Rabi model: lowest level of a sector

A doublet (σz = ±1, σ₊ = σ₋† = |↑⟩⟨↓|) couples to an untruncated oscillator a. In units of a's quantum,
H = a†a + 0.5σz + 1.5(a + a†)(σ₊ + σ₋).
Enclose the lowest energy E among the states that H connects to |0,↓⟩ (no quanta).

Bounds are rounded outwards (lower ones down, upper ones up). Gaps, misses and percentage errors come from the printed numbers.

aσ₊ annihilates |0,↓⟩, and a†σ₊ and a†σ₋ alternately generate |0,↓⟩, |1,↑⟩, |2,↓⟩, |3,↑⟩, |4,↓⟩, …. In this chain d(n) = ⟨n|H|n⟩ and β(n) = ⟨n−1|H|n⟩², counting sites from 0.
|2j,↓⟩: d(2j) = 2j − 0.5, β(2j) = 2.25(2j).
|2j+1,↑⟩: d(2j+1) = (2j+1) + 0.5 = 2j + 1.5, β(2j+1) = 2.25(2j+1).
Thus d = −0.5, 1.5, 1.5, 3.5, 3.5, 5.5, 5.5, 7.5, … and β = 0, 2.25, 4.5, 6.75, 9, 11.25, 13.5, 15.75, ….

For any weight q > 0, a link can lower the energy by at most qψ(n)² + (β/q)ψ(n−1)², by a completed square. So H ≥ diag R, with R(n) = d(n) − q(n) − β(n+1)/q(n+1) and q(0) = 0. The weights q(2j) = 2j and q(2j+1) = 2j+1 give
R(2j) = 2j − 0.5 − 2j − 2.25 = −2.75,
R(2j+1) = 2j + 1.5 − (2j+1) − 2.25 = −1.75.
So R = −2.75, −1.75, −2.75, −1.75, −2.75, … and E ≥ R(0) = −2.75.

Now keep sites 0 to 10 exact. For the tail, q(2j) = 0.75(2j) and q(2j+1) = 0.75(2j+1) give
R(2j) = 2j − 0.5 − 0.75(2j) − 3 = 0.5j − 3.5,
R(2j+1) = 2j + 1.5 − 0.75(2j+1) − 3 = 0.5j − 2.25.
Beyond site 10, R(n) ≥ R(12) = −0.5 ≥ x = −2.289, so there the pivots of H − x, eliminated inwards by p(n) = d(n) − x − β(n+1)/p(n+1), are at least q(n). From q(11) = 8.25, rounding down:
p(10): 11.789 − 24.75/8.25 → 8.789
p(9): 11.789 − 22.5/8.789 → 9.228
p(8): 9.789 − 20.25/9.228 → 7.594
p(7): 9.789 − 18/7.594 → 7.418
p(6): 7.789 − 15.75/7.418 → 5.665
p(5): 7.789 − 13.5/5.665 → 5.405
p(4): 5.789 − 11.25/5.405 → 3.707
p(3): 5.789 − 9/3.707 → 3.361
p(2): 3.789 − 6.75/3.361 → 1.78
p(1): 3.789 − 4.5/1.78 → 1.26
p(0): 1.789 − 2.25/1.26 → 0.003
All are positive, so E ≥ −2.289. The state ψ = (35, −42, 50, −39, 31, −19, 13, −7, 4, −2, 1) has Σψ² = 8571 and Σdψ² = −612.5 + 2646 + 3750 + 5323.5 + 3363.5 + 1985.5 + 929.5 + 367.5 + 120 + 38 + 9.5 = 17920.5, and the links subtract 2(1470√2.25 + 2100√4.5 + 1950√6.75 + 1209√9 + 589√11.25 + 247√13.5 + 91√15.75 + 28√18 + 8√20.25 + 2√22.5) ≥ 37523, so ⟨H⟩ ≤ (17920.5 − 37523)/8571 ≤ −2.287.

The coupling lowers the level by S = d(0) − E ≈ 1.79. Each row is a separate certificate, whose pivots keep more digits than the worked ones.
last site kept | lower (pivots) | upper (chain cut there) | gap/S | time
1 | −3.00 (tail) | −1.30 | 0.95 | 3 ms
3 | −2.50 (tail) | −1.99 | 0.28 | 3 ms
5 | −2.322 | −2.225 | 0.054 | 3 ms
8 | −2.2896 | −2.2854 | 0.0023 | 3 ms
12 | −2.2879038 | −2.2878947 | 5.1e-6 | 4 ms
15 | −2.287900686 | −2.287900650 | 2.0e-8 | 5 ms
(tail): set by the least R further out.

The bound −2.75 misses by 26% of S, of which 92.9% is ⟨R⟩ − R(0) and 7.1% the dropped squares. Uncertified, ⟨a†a⟩ ≈ 2.15 and ⟨σz⟩ ≈ −0.141.

Second-order perturbation theory about site 0 gives −0.5 − 2.25/2 ≈ −1.625, which is too high by 37% of S. Fourth order adds (2.25/2²)(2.25/2 − 4.5/2) ≈ −0.633, and the sum, −2.258, is too high by 1.7% of S. Without the odd links (rotating-wave approximation) the lowest level is in the pair |1,↑⟩, |2,↓⟩, at 1.5 − √(0² + 4.5) ≈ −0.6213, which is too high by 93% of S.

With the couplings scaled by λ, new round weights, and the miss and S taken from each row's upper bound:
λ | bound from the least R | E | its miss/S
0.25 | −0.6875 | [−0.5729, −0.5728] | 158%
0.5 | −1.063 | [−0.826, −0.825] | 73%
1.5 | −6.13 | [−5.08, −5.07] | 23%
2 | −9.500 | [−9.008, −9.007] | 5.8%
3 | −20.750 | [−20.254, −20.253] | 2.5%